Ground-space overlaps and the gap of a qutrit chain with a matrix-product ground state

On an infinite chain with the states |0⟩, |1⟩, |2⟩, Ω has amplitudes ⋯A(s₁)A(s₂)⋯, where
A(0) = [[0,0,0], [1,0,0], [0,−2,0]]
A(1) = [[0,2,0], [0,0,−2], [0,0,0]]
A(2) = [[1,0,0], [0,−3,0], [0,0,−1]]
In H = Σhᵢ, each h projects 3 adjacent sites on the kernel of their density matrix in Ω. Bound the bulk gap Δ.

All bounds are rounded outwards (lower ones down, upper ones up). Percentages come from the printed bounds.

The entries of A(s₁)A(s₂)A(s₃) give the 3-site states that occur in Ω:
(1,1): 2|102⟩ − 6|120⟩ + 2|210⟩ + |222⟩
(1,2): 4|101⟩ + 8|110⟩ + 18|122⟩ − 6|212⟩ + 2|221⟩
(1,3): 4|112⟩ + 12|121⟩ − 4|211⟩
(2,1): 2|010⟩ + |022⟩ + 4|100⟩ − 3|202⟩ + 9|220⟩
(2,2): −6|012⟩ + 2|021⟩ − 12|102⟩ − 4|120⟩ − 6|201⟩ − 12|210⟩ − 27|222⟩
(2,3): −4|011⟩ − 8|101⟩ − 2|122⟩ − 6|212⟩ − 18|221⟩
(3,1): −2|002⟩ + 6|020⟩ + 2|200⟩
(3,2): −4|001⟩ − 8|010⟩ − 18|022⟩ − 6|202⟩ − 2|220⟩
(3,3): −4|012⟩ − 12|021⟩ − 4|201⟩ − |222⟩
They span 9 of 27 dimensions. Products of length 2 span all 3×3 matrices and 3 sites have exactly 9 zero-energy states. So on any longer stretch those differ only by their end indices, and Ω is the infinite chain's only one.

Lower bounds. Let εₘ be the least nonzero level of m consecutive terms with open ends. Terms more than 2 apart commute, so their products are ≥ 0, and ‖h‖ ≤ 1. Squaring the block and adding its translates, as Knabe did, then gives Δ ≥ (mεₘ − 2²)/(m − 2), which no length below makes positive. A semidefinite program also finds a γ for which H² − γH splits into positive m-term pieces and positive distant products, so Δ ≥ γ.
m | largest matrix | εₘ ≥ | unknowns in the program | γ | seconds
3 | 51 | 0.8137 | 458 | 0.7285 | 0.2
4 | 141 | 0.7867 | – | not run | 0.05
5 | 393 | 0.7821 | – | not run | 0.3

The transfer map E(X) = ΣA(s)XA(s)ᵀ is [[1,4,0], [1,9,4], [0,4,1]] on X₁₁,X₂₂,X₃₃, [[−3,−4], [−2,3]] on X₁₂,X₂₃ (likewise transposed) and −1 on X₁₃ (likewise transposed). From (x + 1)³(x − 1)(x − 11)(x² − 17)² = 0 its top eigenvalue is λ = 11, with left eigenvector L = diag(1, 10, 4) and right R = diag(2, 5, 2). The next in modulus is 4.12, so the correlation length is 1.02.

Inner products of n-site ground states are entries of Eⁿ, here block by block:
E²: [[5,40,16], [10,101,40], [4,40,17]]; [[17,0], [0,17]]; 1
E³: [[45,444,176], [111,1109,444], [44,444,177]]; [[−51,−68], [−34,51]]; −1
They fix δ = ‖G_XY G_YZ − G_XYZ‖, where G projects on the zero-energy states of adjacent stretches X, Y, Z. Following Fannes, Nachtergaele and Werner, cover the chain by blocks XY of m terms, s = |X| = |Z| sites apart. Each is at least εₘ(1 − G), and those projectors add up to an operator with gap at least 1 − 2δ. Averaging over the s placements gives Δ ≥ (s/m)εₘ(1 − 2δ):
3+2+3 sites: δ ≤ 0.141, Δ ≥ (3/3)·0.8137·0.718 ≥ 0.584
3+3+3 sites: δ ≤ 0.138, Δ ≥ (3/4)·0.7867·0.724 ≥ 0.427
4+3+4 sites: δ ≤ 0.138, Δ ≥ (4/5)·0.7821·0.724 ≥ 0.452
Nachtergaele's martingale method instead sorts an excitation by the leftmost site Z at which it leaves the ground space. If YZ has n sites and m terms, X is infinite and δ√n < 1, then Δ ≥ εₘ(1 − δ√n)²/m:
∞+4+1 sites: δ ≤ 0.0243, δ√5 ≤ 0.055, Δ ≥ 0.8137·0.945²/3 ≥ 0.242
∞+5+1 sites: δ ≤ 0.0196, δ√6 ≤ 0.049, Δ ≥ 0.7867·0.951²/4 ≥ 0.177
∞+6+1 sites: δ ≤ 0.00342, δ√7 ≤ 0.01, Δ ≥ 0.7821·0.99²/5 ≥ 0.153

One site has density matrix [[5,0,0], [0,5,0], [0,0,23]]/33. A single mode Σₓe^(ikx)(Oₓ − ⟨O⟩)Ω is orthogonal to Ω, so Δ is at most its energy f/S, where f and S are the Fourier sums over all x of ⟨O₀†HOₓ⟩ and of the connected Cₓ = ⟨O₀†Oₓ⟩. Cₓ and S come from unrounded values. Leaving out each O that repeats a bound:
O | ⟨O⟩ | C₀, C₁, C₂ | f | k | S | Δ ≤
|0⟩⟨0| | 5/33 | 140/1089, −101/5445, −0.00232 | 0.264 − 0.0601 cos k − 0.00753 cos 2k | π | 0.161 | 1.97
|0⟩⟨1| | 0 | 5/33, 20/363, −20/3993 | 0.3065 + 0.2385 cos k − 0.01278 cos 2k | π | 1/33 | 1.83
|0⟩⟨2| | 0 | 23/33, 3/121, 0.0559 | 0.7559 + 0.04957 cos k − 0.07535 cos 2k | π | 0.7695 | 0.820
|2⟩⟨0| | 0 | 5/33, 3/121, 0.0559 | 0.1977 + 0.05470 cos k + 0.07618 cos 2k | 0 | 56/165 | 0.969
|2⟩⟨2| | 23/33 | 230/1089, 80/1089, −80/11979 | 0.4582 + 0.3469 cos k − 0.02050 cos 2k | π | 6/121 | 1.84
Optimizing a plane wave of one tensor that replaces the A's on 1, 2, 3, 4 sites (18, 54, 162, 486 parameters, 1 s) gives Δ ≤ 0.7359, 0.7356, 0.7354, 0.7354 at k = 0.

So 0.7285 ≤ Δ ≤ 0.7354, a width of 0.94% of the upper bound. Overlapping blocks reach 79% of the upper bound, and the martingale method 33%.